Temple's bound for H₇⁶⁺ as an evenly spaced chain

Nuclei 1–7, each of charge 1, are fixed on the z axis at 0, 1, 2, 3, 4, 5 and 6. An electron in ℝ³, at distances r₁, …, r₇ from them, has H = −½Δ − 1/r₁ − … − 1/r₇ in atomic units. We enclose its ground energy E from a trial function's mean ⟨H⟩ and variance σ².

Bounds are rounded outwards (lower ones down, upper ones up), and gaps come from the printed numbers. Each basis's ⟨H⟩ and Eckart's numerator are rounded up, and ρ and Eckart's denominator down.

The point group D∞h makes the sites within {1,7}, {2,6} and {3,5} equivalent. The distances, which the sums use unrounded, are
site | to 1 | to 2 | to 3 | to 4 | to 5 | to 6 | to 7 | others' charge/distance, summed | ⟨H⟩ in its 1s orbital
1 | 0 | 1 | 2 | 3 | 4 | 5 | 6 | 2.45 | −2.65
2 | 1 | 0 | 1 | 2 | 3 | 4 | 5 | 3.28 | −3.21
3 | 2 | 1 | 0 | 1 | 2 | 3 | 4 | 3.58 | −3.48
4 | 3 | 2 | 1 | 0 | 1 | 2 | 3 | 3.67 | −3.56

The ground state has no node, so the group leaves it unchanged, and all trial functions below are invariant too. If ρ is at most the next level of that symmetry, then ⟨(H−E)(H−ρ)⟩ ≥ 0, so E ≥ ⟨H⟩ − σ²/(ρ − ⟨H⟩) once ⟨H⟩ < ρ. Birman–Schwinger with N Sturmian shells on each of the 7 sites and a bounded tail certifies these floors under the first three such levels:
N | lowest | second | third | time
2 | −5.38 | −5.01 | −4.43 | 20 ms
4 | −4.28 | −3.56 | −2.66 | 20 ms
6 | −4.11 | −3.24 | −2.20 | 30 ms
8 | −4.08 | −3.15 | −2.05 | 40 ms
12 | −4.07 | −3.12 | −1.99 | 80 ms
20 | −4.061 | −3.109 | −1.974 | 0.7 s
So take ρ = −3.11.

As a first trial function u, add up
e^(−2.5rᵢ²) for i = 1,7;
4e^(−2.5rᵢ²) for i = 2,6;
2e^(−0.3rᵢ²) + 8e^(−2.5rᵢ²) for i = 3,5;
2e^(−0.3r₄²) + 10e^(−2.5r₄²).
With T = −½Δ and V = T − H, normalized u has ⟨T⟩ = 0.989, ⟨V⟩ = 4.952, ‖Tu‖² = 3.41, 2⟨Tu,Vu⟩ = 14.21 and ⟨V²⟩ = 27.72. So ⟨H⟩ is in [−3.964, −3.963] and σ² = ‖Hu‖² − ⟨H⟩² ≈ 3.41 − 14.21 + 27.72 − 15.71, from unrounded integrals, is at most 1.21, which gives E ≥ −3.964 − 1.21/0.853 ≥ −5.39.

Now give each site Gaussians with exponents 0.06×2.5ʲ, j = 0–31 for s, 1–10 for p, 1–6 for d and 2–4 for f, and keep their combinations of that symmetry; the interval integrals take 14 s. Temple uses the Ritz vector, and Lehmann's bound is Temple's maximized over the basis, which grows in j or in angular momentum, whichever gives the smaller σ². The split is the percentage of σ² within 0.08 of a site, from 0.08 to 0.8, and beyond 0.8 (uncertified).
basis | size | ⟨H⟩ | σ² ≤ | split | Temple | Lehmann | its gap/(−E)
s, j≤3 | 16 | −3.990 | 1.18 | 40/52/8 | −5.34 | −5.19 | 30%
s, j≤6 | 28 | −4.057 | 0.495 | 87/13/<1 | −4.58 | −4.54 | 12%
s, j≤10 | 44 | −4.059 | 0.0988 | 89/10/1 | −4.17 | −4.16 | 2.5%
s, j≤15 | 64 | −4.0590 | 0.0200 | 48/49/3 | −4.081 | −4.079 | 0.49%
s, j≤20 | 84 | −4.0590 | 0.0116 | 11/84/5 | −4.072 | −4.070 | 0.27%
sp, j≤20 | 114 | −4.05942 | 0.00453 | 23/71/6 | −4.0642 | −4.0639 | 0.11%
spd, j≤20 | 138 | −4.059592 | 0.000952 | 98/1/1 | −4.06060 | −4.06058 | 0.024%
spd, j≤25 | 158 | −4.059592 | 0.000113 | 85/10/5 | −4.05972 | −4.05971 | 0.0029%
spd, j≤31 | 182 | −4.0595924 | 2.44×10⁻⁵ | 30/45/25 | −4.059619 | −4.059617 | 0.00061%
spdf, j≤31 | 191 | −4.0595924 | 2.42×10⁻⁵ | 30/46/24 | −4.059618 | −4.059617 | 0.00061%
In the last row Temple's bound is 2.42×10⁻⁵/0.950 ≈ 2.5×10⁻⁵ under ⟨H⟩, and beats the Sturmian floor −4.061.

Raising the top exponent from 5.5×10⁶ to 5.3×10⁸ divides σ² by 8.4 and lifts Temple's bound by 0.00088, while the unrounded ⟨H⟩ moves by less than 10⁻⁹. A missing cusp costs variance in proportion to (charge × ψ)² at the site. The best ψ has |ψ| = 0.080 at {1,7}, |ψ| = 0.28 at {2,6}, |ψ| = 0.54 at {3,5} and |ψ| = 0.67 at {4}, which, counting every site, predicts shares of 1%, 13%, 49% and 37%; within 0.08 of the sites, the row spd, j≤20 has 1%, 13%, 49% and 37%.

Leaving out some of the 191 functions moves the two unrounded bounds as follows:
left out | ⟨H⟩ rises by | Lehmann falls by
j>10 | 5.9×10⁻⁶ | 0.091
exponents up to 0.15 | 4.8×10⁻⁶ | 2.7×10⁻⁵
p | 6.6×10⁻⁵ | 0.0018
d | 0.00014 | 0.0027
f | <10⁻⁸ | 1.9×10⁻⁷
those on {1,7} | 0.00028 | 0.00021
those on {2,6} | 0.0031 | 0.0024
those on {3,5} | 0.013 | 0.38
those on {4} | 0.0082 | 0.0063

The second level's floor from N = 2, −5.01, is under E itself and can't serve as ρ. With ρ = −3.56 from N = 4, Temple's last gap would be 4.8×10⁻⁵ in place of 2.5×10⁻⁵. Ignoring symmetry, ρ couldn't exceed the first excited level, about −3.612 (uncertified), which would widen the gap at least 2.1-fold. Lehmann's method with two levels under ρ = −1.98 gives E ≥ −4.059604. Its floor for the second level of this symmetry, with the second Ritz value, puts that level in [−3.106159, −3.106124], which is [0.953433, 0.953480] above E. By Eckart's inequality, at most (⟨H⟩ − E)/(ρ − E) ≤ 1.2×10⁻⁵/0.949 ≤ 1.3×10⁻⁵ of the last Ritz vector's squared norm lies outside the true state. Altogether −4.059604 ≤ E ≤ −4.0595924.